Laser alignment of thiazole-5-carbaldehyde at 5 GW/cm²

Treat thiazole-5-carbaldehyde (SMILES O=Cc1cncs1), with the dihedral S–C–C–O near 0°, as a rigid rotor with polarizabilities 14.85, 11.98 and 6.64 Å³ along its principal axes of inertia a, b and c (B3LYP/def2-SVPD), in a linearly polarized, nonresonant laser. With no angular momentum about the polarization, a state is a function of the polarization's direction n = (x, y, z) in that frame. In GHz, with L = −i n×∇ on the unit sphere, rounded rotational constants, a coupling of 0.3163 per Å³·GW/cm² and an isotropic shift dropped,

H = 5.19 L_x² + 1.87 L_y² + 1.38 L_z² − 13x² − 8.4y².

Ignoring nuclear spin, bound the ground level E, the distance δ to the lowest level that is odd under n → −n, and the alignment ⟨x²⟩. All claims are about this model, not about experiment.

Bounds, including derived ones, are rounded outwards (lower ones down, upper ones up). Percentages come from the printed numbers.

Write X = x², Y = y² and Z = z², so that X + Y + Z = 1. Since ‖(iL_x − w·yz)ψ‖² ≥ 0, L_x² ≥ w(Z − Y) − w²YZ for any real w, and cyclically for the other axes. The choices w = (−0.46, 1.8, −1.34) give

5.19 L_x² ≥ −2.3874(Z − Y) − 1.098204YZ,
1.87 L_y² ≥ 3.366(X − Z) − 6.0588ZX,
1.38 L_z² ≥ −1.8492(Y − X) − 2.477928XY,

so H ≥ U ≈ −7.7848X − 7.8618Y − 5.7534Z − 1.0982YZ − 6.0588ZX − 2.4779XY. A quadratic on a triangle is lowest at a corner, or at a stationary point of an edge or of the inside. The corners give −7.7848, −7.8618 and −5.7534, and the stationary points −8.4541 at (0.668, 0, 0.332), −8.4434 at (0.484, 0.516, 0) and −8.4628 at (0.586, 0.212, 0.202). Hence E ≥ −8.463, where the potential alone gives −13.

The table shows what each square is worth, with the other w's optimized again. If the w's add to zero, U is the local energy of the exponential of a quadratic form, as in Barta's method. Slack is the distance to the best upper bound below, −8.006562365, relative to the zero-point energy 4.99.

choice | bound | slack
all three free | −8.463 | 9.1%
sum zero: (−0.46, 1.8, −1.34) | −8.463 | 9.1%
without 5.19 L_x² | −8.939 | 19%
without 1.87 L_y² | −9.75 | 35%
without 1.38 L_z² | −9.22 | 24%

Here the third free parameter gains almost nothing over Barta's form.

From above, a constant has energy −21.4/3, so E ≤ −7.133, too high by 18% of the zero-point energy. To converge, keep the spherical harmonics of one parity up to degree J (Ritz's upper bound), and among the rest replace the potential by −13. That lowers H and leaves only degree J + 2 coupled, while higher degrees lie above 1.38(J + 4)(J + 5) − 13.

J (even, odd) | E | odd level | δ | time
0, 1 | [−8.6, −7.1] | [−6.68, −6.22] | [0.4, 2.4] | 10 ms
2, 3 | [−8.010, −7.992] | [−6.5676, −6.5650] | [1.424, 1.445] | 10 ms
4, 5 | [−8.006566, −8.006523] | [−6.5672683, −6.5672648] | [1.43925, 1.43931] | 10 ms
6, 7 | [−8.006562399, −8.006562365] | [−6.5672680750, −6.5672680729] | [1.43929, 1.43930] | 20 ms

This passes the three squares at J = 2. Without the laser δ would be 3.25, so it is now 0.44 of that. E is concave in the coefficient 13 of −x², with slope −⟨x²⟩. It is at least −7.95606 at 12.9 and −8.05729 at 13.1, and at most −8.00656 midway. So (−7.95606 + 8.00656)/0.1 ≤ ⟨x²⟩ ≤ (−8.00656 + 8.05729)/0.1, and the a axis of thiazole-5-carbaldehyde has 0.5050 ≤ ⟨x²⟩ ≤ 0.5073. The last Ritz state has means (0.506, 0.27, 0.224) for (X, Y, Z), uncertified.

Gaps and ratios use the printed bounds unless stated. Intermediate decimals and uncertified values are each rounded from full precision.